Free energy of the Ising ferromagnet on the CdSO₄ net with two types of bond

The infinite CdSO₄ net has sites A and B in each cell (x,y,z). With a bare letter meaning cell 0, the bonds of type 1 are the translates of A–B and A–B(0,0,−1); those of type 2 are the translates of A–A(0,1,0) and B–B(1,0,0). Each site has a spin + or −, and δᵢⱼ is 1 for equal spins and 0 otherwise. The Boltzmann weight has a factor (5/4)^δᵢⱼ for each bond of type 1 and (3/2)^δᵢⱼ for each bond of type 2. Up to a shift of the energy's zero, that is H = −ΣJσᵢσⱼ with βJ₁ = 0.112 and βJ₂ = 0.203. Z sums these weights on a box of N sites with free boundaries. Bound p = lim (ln Z)/N, which is −βf per site.

Bounds are rounded outwards (lower ones down, upper ones up). Gaps and percentages come from the printed numbers, unless stated otherwise.

The best product state found is uniform. By Gibbs–Bogoliubov, p is at least any state's entropy plus its mean log weight, here ln 2 + (1/2) ln(5/4) + (1/2) ln(3/2), so p ≥ 1.0074.

Order the sites by z, then y, then x, then letter, and write the weight as a product of one factor W per site, which depends on that site and on a few earlier ones, its shield. Summing over the last site turns its W into a number R(shield), and so on backwards, so each site multiplies Z by between min R and max R. Moving a positive factor from some sites in one W to their translates in another leaves p unchanged, and can make R more even. Each site is numbered 0, and its shield 1, 2, … is the first k of its list.
A: A(0,−1,0), B(0,0,−1), B(−1,0,0), B(0,1,−1), B(0,2,−1), B(0,3,−1), A(1,−1,0), B(0,−1,0), B(1,0,−1), B(0,4,−1), B(1,1,−1), A(−1,0,0), A(2,−1,0), B(1,−1,0)
B: A, B(−1,0,0), A(1,−1,0), B(0,−1,0), B(1,0,−1), A(2,−1,0), B(1,−1,0), B(0,−2,0), B(1,1,−1), B(2,0,−1), A(3,−1,0), B(2,−1,0), B(1,−2,0), B(2,1,−1)
Shield states are listed up to reversing all spins.

With nothing moved, only the sites that interact with site 0 matter.
A: W = (5/4)^δ₀₂ · (3/2)^δ₀₁, so R(++) = 15/8 + 1 = 23/8, R(+−) = 3/2 + 5/4 = 11/4.
B: W = (5/4)^δ₀₁ · (3/2)^δ₀₂, so R(++) = 15/8 + 1 = 23/8, R(+−) = 5/4 + 3/2 = 11/4.
Hence 11/4 × 11/4 ≤ e^(2p) ≤ 23/8 × 23/8, and 1.011 ≤ p ≤ 1.057.

At k = 3, move factors from 1,2 of B to 0,3 of A.
A: W = (5/4)^δ₀₂ · (3/2)^δ₀₁ · (22/21)^δ₀₃, so R(+++) = 55/28 + 1 = 83/28, R(++−) = 15/8 + 22/21 = 491/168, R(+−+) = 11/7 + 5/4 = 79/28, R(+−−) = 3/2 + 55/42 = 59/21.
B: W = (5/4)^δ₀₁ · (3/2)^δ₀₂ · (21/22)^δ₁₂, so R(+++) = R(++−) = 315/176 + 21/22 = 483/176, R(+−+) = R(+−−) = 5/4 + 3/2 = 11/4.
Hence 59/21 × 483/176 ≤ e^(2p) ≤ 83/28 × 11/4, and 1.021 ≤ p ≤ 1.050.

At k = 4, move factors from 1,2 of A to 0,4 of A; 1,3 of A to 3,0 of B and 1,2 of B to 0,3 of A.
A: W = (5/4)^δ₀₂ · (3/2)^δ₀₁ · (23/22)^(δ₀₄ − δ₁₂) · (77/78)^δ₁₃ · (24/23)^δ₀₃, so R(++++) = 1.9314 + 0.9443 = 2.8757, R(+++−) = 1.84746 + 0.98718 ≈ 2.8346, R(++−+) = 2.8731, R(++−−) = 2.8370, R(+−++) = 2.8494, R(+−+−) = 2.8352, R(+−−+) = 2.8725, R(+−−−) = 2.8636.
B: W = (5/4)^δ₀₁ · (3/2)^δ₀₂ · (78/77)^δ₀₃ · (23/24)^δ₁₂, so R(++++) = R(+++−) = 1.8202 + 0.9583 = 2.7785, R(++−+) = R(++−−) = 1.7969 + 0.9708 = 2.7677, R(+−++) = R(+−+−) = 1.2662 + 1.5000 = 2.7662, R(+−−+) = R(+−−−) = 1.2500 + 1.5195 = 2.7695.
Hence, rounding outwards, 2.8346 × 2.7662 ≤ e^(2p) ≤ 2.8757 × 2.7786, and 1.0296 ≤ p ≤ 1.0392.

Next, arbitrary moved factors are optimized for each side separately, the lower one by a local search. The upper bound is then the Markov entropy decomposition, which replaces the entropy per site by that of a site given its shield. Gaps are relative to Δ = p − 1.0075, the gain over uniformly random states, which is 0.0266 at the midpoint of the best bounds.
k | shield states | p ≥ | p ≤ | gap/Δ | time
2 | 4 | 1.011 | 1.057 | 173% | 0.06 s
3 | 8 | 1.022 | 1.046 | 90% | 0.07 s
4 | 16 | 1.0309 | 1.0380 | 27% | 0.09 s
5 | 32 | 1.0330 | 1.0356 | 9.8% | 0.09 s
6 | 64 | 1.0333 | 1.0354 | 7.9% | 0.1 s
8 | 256 | 1.0335 | 1.0348 | 4.9% | 0.2 s
10 | 1,024 | 1.03383 | 1.03439 | 2.1% | 0.5 s
12 | 4,096 | 1.03387 | 1.03433 | 1.7% | 2 s
14 | 16,384 | 1.03392 | 1.03429 | 1.4% | 19 s

Adding B(0,1,−1) for A and B(0,−1,0) for B at k = 4 divides the gap by 3.4, while adding B(0,3,−1) for A and A(2,−1,0) for B at k = 6 removes 19% of it. The Bethe approximation, 1.03407, is not excluded by the bounds. At k = 8, the upper bound is 1.057 with nothing moved, no better with one-site factors and 1.0348 with pairs, as with all factors. Leaving one site that doesn't interact with site 0 out of a k = 8 shield raises the unrounded upper bound by these shares of Δ: for A, B(−1,0,0) 40%, B(0,1,−1) 40%, B(0,2,−1) 6.2%, B(0,3,−1) 0.97%, A(1,−1,0) 0.67%, B(0,−1,0) 0.60%; for B, A(1,−1,0) 6.9%, B(0,−1,0) 2.9%, B(1,0,−1) 3.2%, A(2,−1,0) 0.91%, B(1,−1,0) 1.2%, B(0,−2,0) 0.42%.

The local distribution that attains the k = 14 upper bound has, uncertified, ⟨δᵢⱼ⟩ = 0.558 on type 1 and ⟨δᵢⱼ⟩ = 0.602 on type 2, against 0.500 and 0.500 in the product state. With the weight (3/2)^(δᵢⱼ) changed to w^(δᵢⱼ), w = 10/7 gives p ≤ 1.00524 and w = 63/40 gives p ≤ 1.06393. As p is convex in ln w, with slope ⟨δᵢⱼ⟩ on type 2, chords to p ≥ 1.03392 prove 0.587 ≤ ⟨δᵢⱼ⟩ ≤ 0.616, averaged over bonds of type 2.